Quantum Max Cut on a graph with 6 vertices and 12 edges, with weights

On 6 qubits, hᵢⱼ = (1 − SWAPᵢⱼ)/2 projects on a singlet. Bound the top eigenvalue λ of Σ w hᵢⱼ over the 12 edges:
w = 2 on 1–3, 1–6, 3–5, 5–6
w = 1 on 1–2, 2–3, 2–4, 2–6, 3–4, 3–6, 4–5, 4–6

Bounds are rounded outwards (lower ones down, upper ones up). Percentages come from the printed bounds, and the share of λ that the matching achieves is rounded down.

Any state's score bounds λ from below. A maximum cut, {1,2,4,5} | {3,6}, misses 1–2, 2–4, 3–6, 4–5, and scores 12/2 as a product state. Singlets on the matching 1–6, 2–4, 3–5 leave 1/4 on the other edges, and score 5 + 11/4 = 7.75.

From above, a star of d edges has Σh ≤ (d+1)/2, so the positive parts of 2⟨h⟩ − 1 form a fractional matching. Its dual, yᵢ + yⱼ ≥ w with y = 1 on {1,3,4,5,6} (0 elsewhere), gives λ ≤ (16 + 5)/2 = 10.5.

Squares of Hermitian operators are nonnegative, and expand by h² = h and {hᵢⱼ, hᵢₖ} = (hᵢⱼ + hᵢₖ − hⱼₖ)/2. Images are under the 4 symmetries generated by (3 6) and (1 5)(2 4).
  (5 − 2h₁₂ − 3(h₁₃ + h₁₆))² = 25 − 10h₁₂ − 13.5(h₁₃ + h₁₆) − 3(h₂₃ + h₂₆) − 4.5h₃₆, weight 8, 2 images
  (8 − 2h₁₂ − 5(h₁₃ + h₁₆))² = 64 − 18h₁₂ − 37.5(h₁₃ + h₁₆) − 5(h₂₃ + h₂₆) − 12.5h₃₆, weight 10, 2 images
  (6 − 3(h₁₃ + h₃₅ + h₃₆) − 2(h₂₃ + h₃₄))² = 36 − 12(h₁₃ + h₃₅ + h₃₆) − 9(h₂₃ + h₃₄) − 3(h₁₂ + h₁₄ + h₂₅ + h₂₆ + h₄₅ + h₄₆) − 4.5(h₁₅ + h₁₆ + h₅₆) − 2h₂₄, weight 8, 2 images
  (3 − 2(h₂₃ + h₂₄ + h₃₄))² = 9 − 6(h₂₃ + h₂₄ + h₃₄), weight 23, 2 images
The weighted sum is ≥ 0, with constant 2×8×25 + 2×10×64 + 2×8×36 + 2×23×9 = 2670. Dropping non-edges, each coefficient of −h should reach 308w:
  1–2, 4–5: 8×10 + 10×18 + 2×8×3 = 308
  1–3, 1–6, 3–5, 5–6: 8×13.5 + 10×37.5 + 8×12 + 8×4.5 = 615, short by 1 each
  2–3, 2–6, 3–4, 4–6: 2×8×3 + 10×5 + 8×9 + 23×6 = 308
  2–4: 2×8×2 + 2×23×6 = 308
  3–6: 2×8×4.5 + 2×10×12.5 + 2×8×12 = 514
Since h ≤ 1, λ ≤ (2670 + 4)/308 < 8.6819.

Diagonalization certifies 8.58113 ≤ λ ≤ 8.58114. Measured from the lower end, the stars are 22% off and these squares 1.2%. At level k of a hierarchy, a semidefinite program finds the best sum of squares of degree-k polynomials in Paulis or swaps:
  Pauli level 1 (7 moments): λ ≤ 10.5372, 23% off
  swap level 1 (24 moments): λ ≤ 8.58114, <0.001% off
  Pauli level 2 (24 moments): λ ≤ 8.58114, <0.001% off
  swap level 2 (31 moments): λ ≤ 8.58114, <0.001% off

Total spin 3 scores 0. For each lower total spin S, the top eigenvalue, and its bound from swap level 1 with ⟨hS²⟩ = S(S+1)⟨h⟩ imposed:
  S = 2, irrep [5,1], dimension 6 − 1 = 5: x/2 ≈ 4.823, where x² − 14x + 42 = 0; bound 4.823
  S = 1, irrep [4,2], dimension 15 − 6 = 9: x/2 ≈ 7.733, where x⁴ − 44x³ + 704x² − 4840x + 12020 = 0; bound 7.747
  S = 0, irrep [3,3], dimension 20 − 15 = 5: x/2 ≈ 8.581, where x² − 28x + 186 = 0; bound 8.582
Only S = 0 has a bound reaching λ.

By the printed squares alone, the matching achieves 7.75/8.6819 ≥ 89.2% of λ.